A four-state model of the dipole moment μ_z of BaS, bounded by hand

BaS has a bond of 2.53 Å, with z pointing from Ba to S. Take the Coulomb Hamiltonian Ĥ of 8 electrons (18 more are frozen) in 7 orbitals: 6σ² 7σ² 3π⁴ of Hartree–Fock (RHF) in def2-TZVP (whose core potential replaces a further 46 electrons, not counted in the labels), and the span of their 3 most occupied MP2 natural virtuals. A is the dipole moment μ_z, Σqz over all charges q, about the centre of nuclear charge (in D).

Keep only the RHF determinant Φ and the normalized parts 3π² → 4π² of ĤΦ, 3π → 4π of AΦ and 7σ 3π → 4π 8σ of ĤΦ. In that order, rounding defines a finite model. With rows separated by semicolons, the energy above Φ's, in 0.01 Eh, is
H = [0, 15, 0, 16; 15, 91, 4, 17; 0, 4, 51, 3; 16, 17, 3, 99],
and A = −13.042 + 0.1B, with
B = [0, 0, 63, 0; 0, 59, 76, 0; 63, 76, 29, 70; 0, 0, 70, 87].
Enclose ⟨B⟩ in the lowest eigenvector ψ of H, whose eigenvalue is E₀. Bounds are rounded outwards.

The bounds on s² and 2sΔ, and the second proof's energy U, are rounded up before they are used. Widths and the percentage come from the printed numbers.

Without its first row and column, H has Gershgorin discs that start at 91 − 4 − 17 = 70, 51 − 4 − 3 = 44 and 99 − 17 − 3 = 79. By interlacing, its second eigenvalue is at least β = 44. The discs of B give −180 ≤ B ≤ 238. A trial vector with mean energy U and variance σ² is within an angle of ψ whose sine s obeys s² ≤ σ²/(σ² + (β − U)²). If B has mean b and variance Δ² in it, splitting ψ along and across it gives b − 2sΔ − s²(b + 180) ≤ ⟨B⟩ ≤ b + 2sΔ + s²(238 − b).

Φ itself has U = b = 0, σ² = 15² + 16² = 481 and Δ² = 63² = 3969. So s² ≤ 481/(481 + 44²) ≈ 0.200, 2sΔ ≤ 56.4, and ⟨B⟩ lies in [−93, 104].

First-order perturbation theory gives (1, −15/91, 0/51, −16/99), and 20 times that rounds to v = (20, −3, 0, −3). Then v·v = 418, Hv = (−93, −24, −21, −28) and Bv = (0, −177, 822, −261), so U = −1704/418 ≈ −4.07656, σ² = 10450/418 − U² ≈ 8.3817, b = 1314/418 ≈ 3.144 and Δ² = 775134/418 − b² ≈ 1845. So s² ≤ 8.3817/(8.3817 + 48.077²) ≈ 0.00362, 2sΔ ≤ 5.17, and ⟨B⟩ lies in [−3, 10].

Correcting each entry but the first by its residual over H_ii − U gives (20, −3 + 36.2/95.1, 21/55.1, −3 + 40.2/103.1), and 5 times that rounds to v = (100, −13, 2, −13). Then v·v = 10342, Hv = (−403, 104, 11, 98) and Bv = (126, −615, 4460, −991), so U = −42904/10342 ≈ −4.148521, σ² = 182950/10342 − U² ≈ 0.47978, b = 42398/10342 ≈ 4.100 and Δ² = 21267782/10342 − b² ≈ 2040. So s² ≤ 0.47978/(0.47978 + 48.149²) ≈ 0.000207, 2sΔ ≤ 1.30, and ⟨B⟩ lies in [2.7, 5.5].

A second proof needs no gap. If H + λB − L is positive, its mean in ψ gives λ⟨B⟩ ≥ L − E₀ ≥ L − U, with U = −4.1485 from the last v. Each L is just under the lowest eigenvalue of H + λB, found numerically, at the best of 12 round λ of each sign. For λ = 0.01 and L = −4.1168 that matrix is [4.1168, 15, 0.63, 16; 15, 95.7068, 4.76, 17; 0.63, 4.76, 55.4068, 3.7; 16, 17, 3.7, 103.9868]. Eliminating from the last row up, exactly but shown rounded, leaves [1.65495, 12.38428, 0.0607; 12.38428, 92.9276, 4.15512; 0.0607, 4.15512, 55.27515], then [1.65488, 12.37972; 12.37972, 92.61525], and finally 1.65488 − 12.37972²/92.61525 ≈ 0.0001. All pivots are positive, so ⟨B⟩ ≥ (−4.1168 + 4.1485)/0.01 = 3.17.

For λ = −0.01 and L = −4.196 that matrix is [4.196, 15, −0.63, 16; 15, 94.606, 3.24, 17; −0.63, 3.24, 54.906, 2.3; 16, 17, 2.3, 102.326]. Eliminating from the last row up, exactly but shown rounded, leaves [1.69419, 12.34183, −0.98963; 12.34183, 91.78169, 2.85789; −0.98963, 2.85789, 54.8543], then [1.67634, 12.39339; 12.39339, 91.6328], and finally 1.67634 − 12.39339²/91.6328 ≈ 0.0001. All pivots are positive, so ⟨B⟩ ≤ (−4.196 + 4.1485)/(−0.01) = 4.75.

The second proof's interval is 1.8 times narrower than the first proof's best. Together they put ⟨B⟩ in [3.17, 4.75], and this model's ⟨A⟩ in [−12.725, −12.567] D. Diagonalization (uncertified) gives E₀ = −4.1527, a second eigenvalue of 50.6 against β = 44, and ⟨B⟩ = 3.960, of whose size the width is 40%. With all ¹A₁ states of these orbitals, ⟨A⟩ would be −12.45; the bounds cover neither the truncation nor the rounding.